Glauber dynamics of the Ising ferromagnet on the rectangular lattice

Every site of the rectangular lattice (each site has 2 horizontal bonds and 2 vertical bonds) has a spin + or −. A configuration's weight has a factor 5/2 per horizontal bond with equal spins and 5/3 per vertical bond with equal spins. At rate 1 each site is redrawn given the rest. Bound the generator's least nonzero decay rate Δ, for all large periodic systems whose sides are multiples of 6 cells.

All bounds and ranges are rounded outwards (lower limits down, upper ones up).

Dobrushin's bound. A one-site difference between two coupled copies heals at rate 1. It spreads to a neighbour no faster than its influence, the total variation by which it changes that neighbour's law. So Δ ≥ 1 − Σ influence. Throughout, outside neighbours are treated as independent, even if shared or adjacent, which only adds cases. A site's law, as one neighbour (the partner) changes, with one row for each value of its odds:
other neighbours | odds +:− without the partner | P(+) if the partner is +, − | influence (decimals rounded up)
horizontal bond:
horizontal +, vertical ++ | 125:18 | 625/661, 25/34 | 0.2103
horizontal +, vertical +− | 5:2 | 25/29, 1/2 | 21/58
horizontal +, vertical −− | 9:10 | 9/13, 9/34 | 189/442
horizontal −, vertical ++ | 10:9 | 25/34, 4/13 | 189/442
horizontal −, vertical +− | 2:5 | 1/2, 4/29 | 21/58
horizontal −, vertical −− | 18:125 | 9/34, 36/661 | 0.2103
vertical bond:
horizontal ++, vertical + | 125:12 | 625/661, 25/29 | 0.0835
horizontal ++, vertical − | 15:4 | 25/29, 9/13 | 64/377
horizontal +−, vertical + | 5:3 | 25/34, 1/2 | 4/17
horizontal +−, vertical − | 3:5 | 1/2, 9/34 | 4/17
horizontal −−, vertical + | 4:15 | 4/13, 4/29 | 64/377
horizontal −−, vertical − | 12:125 | 4/29, 36/661 | 0.0835
Here 1 − (2·189/442 + 2·4/17) is about −0.33, so it fails.

Pairs. Minus the generator is a sum H of projectors hₓ = 1 − (conditional average over site x), which commute unless adjacent, so H² ≥ H + Σ{h,h′} over bonds. Also {h,h′} ≥ −c(h + h′), with c the two sites' maximal correlation given the rest. The largest distinct values:
bond | their odds without each other | joint weights | c²
horizontal | 9:10, 9:10 | [[81,36], [36,100]] | 6804²/(117·136·117·136) = 35721/195364
vertical | 5:3, 5:3 | [[25,9], [9,9]] | 144²/(34·18·34·18) = 16/289
So the largest c on each bond equals the largest influence, and this gains nothing on Dobrushin.

Clusters. A semidefinite program shares the products in H² among the bonds and the connected sets of k sites, so that each set's Σb{h,h′} + Σah is ≥ 0 for every boundary. Then Δ ≥ 1 − Σa, summed over the sets that contain a site.
k | shapes | boundary cases | Δ ≥ (each a constant) | Δ ≥ (each a depends on the neighbours) | unknowns in the latter | seconds
2 | 2 | 42 | fails (≈ −0.33) | fails (≈ −0.14) | 24 | 0.02
3 | 3 | 312 | fails (≈ −0.23) | fails (≈ −0.096) | 113 | 0.4
4 | 9 | 2428 | fails (≈ −0.15) | fails (≈ −0.065) | 359 | 22

Upper bound. Δ ≤ ⟨H²⟩/⟨H⟩ for any test function. Take Σεₓuₓ, with u = 1, −1 on +, − and ε of one sign. With dₓ = hₓuₓ, the ratio is 1 + 2Σ_bonds Re(ε*ε′)⟨dd′⟩/Σ_sites |ε|²⟨d²⟩. Each average lies between its extremes over all boundary conditions of a surrounding patch:
patch | ⟨d²⟩ | ⟨dd′⟩ horizontal | ⟨dd′⟩ vertical | Δ ≤
8 sites (0.01 s) | 0.351 to 0.734 | −0.272 to −0.092 | −0.146 to −0.041 | 0.638
10 sites (0.01 s) | 0.376 to 0.679 | −0.236 to −0.098 | −0.137 to −0.043 | 0.585
14 sites (0.02 s) | 0.399 to 0.659 | −0.213 to −0.109 | −0.122 to −0.051 | 0.515
20 sites (0.6 s) | 0.429 to 0.626 | −0.205 to −0.121 | −0.114 to −0.057 | 0.432
Per cell, the last is 1 + (−2·0.121 − 2·0.057)/(0.626). So Δ ≤ 0.432, and none of these lower bounds is positive.